Bose–Bose mixture on the ladder with unequal legs at filling 1/2 + 1/2

Each site of the infinite ladder with unequal legs (one leg of A sites and one of B sites) holds any number of bosons a and b, with n = n_a + n_b. An A site (1/2 of all) has 2 AA bonds and 1 rung bond, and a B site has 2 BB bonds and 1 rung bond.
H = −Σ_AA K_ij − ½ Σ_BB K_ij − ½ Σ_rung K_ij + Σ u_i, with K_ij = a_i†a_j + b_i†b_j + h.c. and u = 3n_a(n_a − 1) + 3n_b(n_b − 1) + 12n_a n_b, to which B sites add 5n.
Bound e, the lowest energy per site at mean density ⟨n_a⟩ = 1/2 and ⟨n_b⟩ = 1/2.

Bounds and percentage ranges are rounded outwards (lower ends down, upper ends up). Gaps and other percentages come from the printed numbers.

Anderson's bound writes H as a sum of overlapping cluster Hamiltonians h, each at least its lowest level. A chemical potential handles the density: replacing u by v = u − 4n shifts e by −4. Each h conserves N = Σ n, so small N can be diagonalized (levels at or near the minimum are rounded down, to certified floors). For the tail of large N, h is bounded by a sum of one-site floors, since ±K_ij ≤ n_i + n_j, and minimizing over the composition gives u ≥ 3n² − 3n before the shift on B.
An AA bond has h = −K₁₂ + 0.4(v₁ + v₂). On |a, b⟩, |ab, 0⟩ (symmetrized) it is [−3.2, −2; −2, 1.6]. For N = 0…4 the lowest levels, with their (N_a, N_b), are 0, −2.6 (1, 0), −4.332 (2, 0), −4.8158 (3, 0), −4.18 (4, 0). For whole n the floor is 1.2n² − 3.8n ≥ 2n − 6.8 on each end, so h ≥ 2N − 13.6, which is at least −3.6 from N = 5 on.
A BB bond has h = −½K₁₂ + (1/3)(v₁ + v₂). On |a, b⟩, |ab, 0⟩ (symmetrized) it is [2/3, −1; −1, 14/3]. For N = 0…2 the lowest levels, with their (N_a, N_b), are 0, −0.1667 (1, 0), 0.252 (2, 0). For whole n the floor is n² − (7/6)n ≥ 2n − 7/3 on each end, so h ≥ 2N − 14/3, which is at least 1.3333 from N = 3 on.
A rung bond, from A to B, has h = −½K₁₂ + 0.2v₁ + (1/3)v₂. On |0, ab⟩, |b, a⟩, |a, b⟩, |ab, 0⟩ it is [14/3, −1/2, −1/2, 0; −1/2, −7/15, 0, −1/2; −1/2, 0, −7/15, −1/2; 0, −1/2, −1/2, 0.8]. For N = 0…3 the lowest levels, with their (N_a, N_b), are 0, −0.989 (1, 0), −1.2117 (2, 0), −0.823 (3, 0). For whole n the floor is 0.6n² − 1.9n ≥ n − 3.4 on A and n² − (7/6)n ≥ n − 7/6 on B, so h ≥ N − 137/30, which is at least −0.5667 from N = 4 on.
So e ≥ 4 + 1/2 × (−4.8158) + 1/2 × (−0.1667) + 1/2 × (−1.2117) ≥ 0.902.

Trial states bound e from above. The best Gutzwiller product of one-site states that was found without phase separation has probabilities P(0), P(1), … ≈ 0.040, 0.566, 0.368, 0.026, <0.001, … with |⟨a⟩| = 0.62 and |⟨b⟩| = 0.62 on A, and 0.400, 0.582, 0.018, <0.001, … with |⟨a⟩| = 0.44 and |⟨b⟩| = 0.44 on B. From its unrounded amplitudes, on-site energy 3.0842 and hopping −1.234 give e ≤ 1.851. Products of clusters of 2 sites, holding 1/2 of the AA bonds and 1/2 of the BB bonds, give 1.724. Matrix-product states of bond dimension 2, 4 and 8 give 1.770, 1.372 and 1.370. Separating the species, each at density 1, in a matrix-product state, gives 1/2 × 1.340 + 1/2 × 1.340, or e ≤ 1.340.

In the table, a cluster's bonds first have equal weights within a class, each with its share of its ends. Then each u, n_a, n_b and bond gets its own weight. The chemical potential is optimized for every entry. Sectors up to the listed N (lower for a row's smaller clusters) are certified one by one, on symmetric states, which hold the lowest level by Perron–Frobenius. A star is all the bonds at one site. An asterisk means that the tail's floor is reached, so a higher N could do better. Gaps from the reweighted bounds to 1.340 are relative to T = 1.72, the size of the hopping energy in the phase-separated state.
clusters | sites | N ≤ | states in the largest sector | e ≥ (equal) | e ≥ (reweighted) | gap | seconds
bonds | 2, 2, 2 | 18 | 100 | 0.905 | 0.948* | 23% | 3
pairs of adjacent bonds of one class + rung bonds | 3, 3, 2 | 16 | 1025 | 1.084 | 1.129* | 12% | 12
stars | 4, 4 | 13 | 5200 | 1.189 | 1.206 | 7.8% | 24
4-rings | 4 | 10 | 1568 | 1.130 | 1.130 | 12% | 1

Once averaged over the lattice's symmetries, a state has the same ⟨n⟩, ⟨u⟩ and ⟨K⟩ throughout each class, and reweighting exploits that. The optimum of the equally weighted stars has these uncertified averages:
part | averages | its best share of the class's u or K
α: 1 A site of degree 3 | ⟨n⟩ = 1.47, ⟨u⟩ = 3.38 | 0.67
β: 2 A sites of degree 1 | ⟨n⟩ = 1.49, ⟨u⟩ = 3.34 | 0.33
γ: 1 B site of degree 1 | ⟨n⟩ = 0.55, ⟨u⟩ = 2.89 | 0.37
2 AA bonds α–β | ⟨K⟩ = 2.48 | 1.00
1 rung bond α–γ | ⟨K⟩ = 1.50 | 0.81
δ: 1 B site of degree 3 | ⟨n⟩ = 0.52, ⟨u⟩ = 2.69 | 0.39
ε: 2 B sites of degree 1 | ⟨n⟩ = 0.53, ⟨u⟩ = 2.70 | 0.24
ζ: 1 A site of degree 1 | ⟨n⟩ = 1.43, ⟨u⟩ = 2.77 | <0.01
2 BB bonds δ–ε | ⟨K⟩ = 0.89 | 1.00
1 rung bond δ–ζ | ⟨K⟩ = 1.42 | 0.19
After reweighting, ⟨u⟩ = 3.34 to 3.46 on A sites, ⟨u⟩ = 2.59 on B sites, ⟨K⟩ = 2.47 on AA bonds, ⟨K⟩ = 1.43 on rung bonds and ⟨K⟩ = 0.89 on BB bonds. Leaving the weights of n, of u or of the bonds unoptimized gives 1.194, 1.191 or 1.201. With all weights free, also making equivalent sites agree on every P(n) up to n = 4 adds nothing visible. Thus 1.206 ≤ e ≤ 1.340, and the Gutzwiller bound is too high by 29% to 38% of T.

With the hopping scaled by s, using reweighted 4-rings:
s | e ≥ | Gutzwiller e ≤
1/4 | 2.377 | 2.490
1/2 | 2.001 | 2.359
3/4 | 1.579 | 2.135
5/4 | 0.660 | 1.522
3/2 | 0.174 | 1.159
2 | −0.829 | 0.357
As e is concave in s, the true hopping energy at s = 1 is at least (−0.829 − 1.34)/1 = −2.169 and at most (1.34 − 2.377)/0.75 < −1.382.